The lowest S° level of three bosons on a centre of charge 18, by projecting the repulsion

Three identical spinless bosons of unit mass and charge −1 move around a fixed charge Z = 18. In the continuum and in atomic units, H = Σᵢ(pᵢ²/2 − 18/rᵢ) + Σᵢ<ⱼ 1/rᵢⱼ. The sector S° has L = 0 and odd parity, with multiplets at E₁ ≤ E₂ ≤ …. Enclose E₁.

Bounds and ranges are rounded outwards (lower ends down, upper ends up), with the blocks' levels rounded down. The shares kept and each step's gap come from the printed numbers.

Without repulsion the orbitals lie at −162/n², and S° begins with 2p3p4p and 2p3d4d at −68.625. So E₁ ≥ −68.625. As Z → ∞ the lowest level becomes 94.5% 2p3p4p and 5.5% 2p3d4d. The hydrogenic Slater integrals of 2p3p4p, in units of Z, are F⁰ = 36697/390625, F² = 2022/78125, G⁰ = 96768/9765625, G² = 110592/9765625 for 2p3p; F⁰ = 1457/26244, F² = 65/6561, G⁰ = 560/177147, G² = 2128/531441 for 2p4p; F⁰ = 0.04749, F² = 0.01645, G⁰ = 0.004428, G² = 0.005304 for 3p4p.

For a projector P on pair functions, Cauchy–Schwarz gives 1/r₁₂ ≥ P(P r₁₂ P)⁻¹P (Bazley). With a single function this replaces ⟨1/r₁₂⟩ by 1/⟨r₁₂⟩. At Z = 18 the three pairs of 2p3p4p S° are:
pair | number | ⟨1/r₁₂⟩ | ⟨r₁₂⟩ | share kept
2p3p Pᵉ | 1 | F⁰ − F²/5 − G⁰ + G²/5 = 1.460 | 0.7661 | 89%
2p4p Pᵉ | 1 | F⁰ − F²/5 − G⁰ + G²/5 = 0.9212 | 1.317 | 82%
3p4p Pᵉ | 1 | F⁰ − F²/5 − G⁰ + G²/5 = 0.7350 | 1.491 | 91%
Summed over pairs, that keeps 2.74 of a repulsion of 3.12. With 2p3d4d mixed in, the first-order repulsion is 0.17159Z = 3.09.

Let P cover all pairs from 2p–4p, 3d–4d, so that a boson outside this set feels no repulsion. Lower all omitted orbitals of each l to the first of them, written for instance ≥5p (Fox). This comparison Hamiltonian splits into blocks. The inner block, with all three in the set, has four states, starting at −65.81846. The others have infinitely degenerate levels. Here are the lowest few, one for each symmetry of the core, which is named by its largest component:
2p3p Pᵉ + ≥5p: −57.14717 − 162/25 ≥ −63.62717
2p3d D° + ≥5d: −56.95284 − 162/25 ≥ −63.43284
2p + ≥4f, ≥4f: −40.50000 − 162/16 − 162/16 ≥ −60.75000
3d4d Fᵉ + ≥4f: −27.37484 − 162/16 ≥ −37.49984
No such block undercuts −65.81846, so E₁ ≥ −65.81846.

Next we add hydrogenic shells or compact orbitals r^(l+j) exp(−10.8r), j = 0, 1, …, whose one-boson levels are also replaced by lower bounds. Compact (1,1) means one s and one p in all. At each step E₁ lies above the lesser of the two block columns, and below full CI in the same orbitals, all verified in interval arithmetic. Gaps are relative to 3.02120, the best CI energy's rise above −68.625, and times leave out the integrals and the other moves.
step | added | states | inner block's lowest level | lowest other block | CI | gap | seconds | other moves tried, and their gaps
1 | 2p–4p, 3d–4d | 4 | −65.81846 | Pᵉ + ≥5p at −63.62717 | −65.53643 | 9.3% | 0.05 | –
2 | 5p, 5d | 16 | −65.75873 | Pᵉ + ≥6p at −61.63258 | −65.58171 | 5.9% | 0.04 | compact (1,1): 6.0%
3 | compact (1,1) | 25 | −65.68826 | Pᵉ + ≥6p at −61.59535 | −65.58624 | 3.4% | 0.02 | 6p, 6d: 4.9%
4 | compact (2,2,1) | 56 | −65.62972 | Pᵉ + ≥6p at −61.56659 | −65.59506 | 1.1% | 0.02 | 6p, 6d: 2.8%
5 | compact (3,3,2,1) | 115 | −65.61500 | Pᵉ + ≥6p at −61.56357 | −65.60011 | 0.49% | 0.03 | 6p, 6d: 0.86%; 4f: 1.1%
6 | compact (5,4,3,2) | 214 | −65.60865 | Pᵉ + ≥6p at −61.56037 | −65.60239 | 0.21% | 0.07 | 6p, 6d: 0.37%; 4f: 0.44%
7 | compact (7,6,5,4,3) | 714 | −65.60508 | Pᵉ + ≥6p at −61.55946 | −65.60363 | 0.048% | 0.2 | 6p, 6d: 0.16%; 4f: 0.17%
8 | 4f | 815 | −65.60475 | Pᵉ + ≥6p at −61.55945 | −65.60365 | 0.036% | 0.2 | 6p, 6d: 0.042%
9 | 6p, 6d | 1044 | −65.60468 | Pᵉ + ≥7p at −60.36558 | −65.60377 | 0.030% | 0.2 | 5f: 0.036%
10 | 7p, 7d | 1316 | −65.60466 | Pᵉ + ≥8p at −59.59070 | −65.60380 | 0.028% | 0.2 | 5f: 0.030%
Thus −65.60466 ≤ E₁ ≤ −65.60380, from step 10.

These diagnostics are uncertified, and use unrounded values. The last CI state's repulsion of 2.95 comes mainly from the pair symmetries below. The fourth column is the share that the projection misses in each step's own CI state. The last is how far the lowest inner level, whichever state that then is, falls if this symmetry's repulsion is dropped.
symmetry | pairs | repulsion | missed at steps 1–10 | fall
Pᵉ | 2.89 | 2.81 | 9.1%, 5.7%, 2.4%, 0.51%, 0.26%, 0.11%, 0.035%, 0.025%, 0.025%, 0.025% | 3.02
D° | 0.11 | 0.143 | 10%, 6.9%, 6.6%, 2.9%, 0.77%, 0.50%, 0.11%, 0.065%, 0.065%, 0.065% | 2.16
In all 7.8×10⁻⁴ is missed, 88% of it in Pᵉ pairs, against a last gap of 0.00086. Traces aside, the CI state (in brackets, the inner block's) has 2.888 (2.889) p and 0.112 (0.111) d bosons, and in unscreened orbitals it includes 93.1% (93.1%) 2p3p4p, 5.5% (5.5%) 2p3d4d and 1.1% (1.1%) 2p3p5p.

Only a core of unnatural parity couples with a free boson to S°. The S° continuum starts at the lowest Pᵉ level of two bosons, which a separate calculation puts in [−57.05906, −57.05905]. So E₁ is bound by 8.54474 to 8.54561. With the inner block's next level in place of its lowest, the lower bound on E₂ first clears −65.60380 at step 1, with −65.40917, and reaches −65.13533 at step 10, which proves E₂ − E₁ ≥ 0.46847.

Beyond first order, Δ = E₁ + (61/288)Z² − 0.17159Z lies in [−0.06828, −0.06742]. Projection and CI at other charges give:
Z = 6 (2p–7p, 3d–7d, 4f–5f + 25 compact): E₁ in [−6.66406, −6.66384], Δ in [−0.06860, −0.06838]
Z = 10 (2p–8p, 3d–8d, 4f + 25 compact): E₁ in [−19.53287, −19.53244], Δ in [−0.06822, −0.06778]